41 particles with the screened vortex repulsion K₀(2r) in a periodic 2D cell

41 identical classical particles lie in a periodic cell of area 41, which is a 60° rhombus. They and their images interact by v(r) = K₀(2r). Enclose e₀, the least value of the energy per particle e.

Bounds, including those on the frustration, are rounded outwards (lower ones down, upper ones up). Gaps come from the printed bounds.

The edges are 6.881, 6.881, and the wave exp(2πik·x) with indices (n₁ n₂) has k² = q/35.507, where q = n₁² + n₂² − n₁n₂. Take Ewald's split v = s + w with s = ∫ exp(−τr²) exp(−1/τ) dτ/(2τ) over τ > π, and let a hat denote the Fourier transform. Then e = b + ½ Σ s(r) + ½ Σ m ŵ(k). The first sum is over a particle's partners and images, averaged over particles, and the second over k ≠ 0, with m = |Σ exp(2πik·x)|²/1681. The constant is b = [ŵ(0) − w(0)]/2 = 0.355735. Both sums are nonnegative, so e₀ ≥ 0.3557.

A Bravais lattice fits if its reciprocal basis has integer indices with determinant ±41. The best found are:
basis | q | first three r (partners) | ½ Σ s | ½ Σ m ŵ | e, at most
(4 7) (7 2) | 37, 39 | 1.021 (2), 1.048 (2), 1.175 (2) | 0.00737 | 0.00792 | 0.37103
(1 6) (7 1) | 31, 43 | 0.934 (2), 1.1 (2), 1.267 (2) | 0.00929 | 0.01007 | 0.37510
(1 5) (9 4) | 21, 61 | 0.769 (2), 1.311 (2), 1.434 (2) | 0.0238 | 0.0265 | 0.4061
(3 −2) (7 9) | 19, 67 | 0.732 (2), 1.374 (2), 1.463 (2) | 0.0306 | 0.0341 | 0.4205
None of 304 numerical descents beats the first.

Following Delsarte and Yudin, move a function g(x) = Σ g_k cos(2πk·x)/41 from the first sum to the second. Both stay nonnegative if g lies below s summed over images and g_k ≥ −ŵ(k), and the bound rises by [g₀ − g(0)]/2. Linear programs find g, and Taylor bounds on boxes prove the inequality. Gaps are relative to the 0.0153 between b and the upper bound. Unused waves have g_k = 0, so their ½ Σ m ŵ is dropped, which is listed for the best trial on the same scale. The relaxed (dual) optimum can give an unused wave an impossible m ≤ −0.002, and the first with k² < 5.5 is named.
q up to | waves | lower bound | gap | dropped | violated | seconds
9 | 36 | 0.3566 | 94% | 52% | m(4 2) = −0.25 | 0.1
21 | 84 | 0.36129 | 64% | 52% | m(5 5) = −0.35 | 0.1
39 | 150 | 0.36391 | 47% | 6.7% | m(7 7) = −0.090 | 0.3
79 | 294 | 0.36996 | 7.0% | under 0.1% | m(9 9) = −0.043 | 0.3
117 | 432 | 0.37008 | 6.2% | under 0.1% | m(12 10) = −0.016 | 0.5
175 | 648 | 0.37009 | 6.1% | under 0.1% | m(15 11) = −0.037 | 0.8
So 0.37009 ≤ e₀ ≤ 0.37103.

Some waves of the best certificate, with m averaged over those related by symmetry (uncertified; 0 means zero within the solvers' tolerance):
indices | number | q | k | ŵ | ŵ + g_k | m, relaxed | m, trial
(1 1) | 6 | 1 | 0.168 | 0.818 | 0.826 | 0 | 0
(2 1) | 6 | 3 | 0.291 | 0.478 | 0.480 | 0 | 0
(2 2) | 6 | 4 | 0.336 | 0.380 | 0.381 | 0 | 0
(4 4) | 6 | 16 | 0.671 | 0.0509 | 0.0414 | 0 | 0
(5 3) | 12 | 19 | 0.732 | 0.0339 | 0.0247 | 0 | 0
(5 4) | 12 | 21 | 0.769 | 0.0261 | 0.0170 | 0 | 0
(5 5) | 6 | 25 | 0.839 | 0.0157 | 0.00746 | 0 | 0
(6 3) | 6 | 27 | 0.872 | 0.0123 | 0.00522 | 0 | 0
(6 4) | 12 | 28 | 0.888 | 0.0109 | 0.00408 | 0 | 0
(6 5) | 12 | 31 | 0.934 | 0.00765 | 0.00166 | 0 | 0
(6 6) | 6 | 36 | 1.007 | 0.00429 | 0.00010 | 0 | 0
(7 4) | 12 | 37 | 1.021 | 0.00383 | 8.5×10⁻⁵ | 0 | 0.17
(7 5) | 12 | 39 | 1.048 | 0.00306 | 0 | 0.24 | 0.17
(7 6) | 12 | 43 | 1.100 | 0.00196 | 0 | 0.24 | 0
(8 4) | 6 | 48 | 1.163 | 0.00114 | 0 | 0.034 | 0
(7 7) | 6 | 49 | 1.175 | 0.00102 | 0.00035 | 0 | 0
(8 5) | 12 | 49 | 1.175 | 0.00102 | 0.00012 | 0 | 0.17
(8 6) | 12 | 52 | 1.210 | 0.000743 | 0.00035 | 0 | 0
(8 7) | 12 | 57 | 1.267 | 0.000438 | 0.00073 | 0 | 0
(9 5) | 12 | 61 | 1.311 | 0.000288 | 0.00037 | 0 | 0
Over all waves, and from unrounded values, the trial's ½ Σ (ŵ + g_k) m is 36% of the gap, with 13% from (8 5), and its pairs' s − g is the rest.

The infinite triangular crystal has e = 0.36994. This cell provably frustrates it, by between 0.00015 and 0.0011 per particle.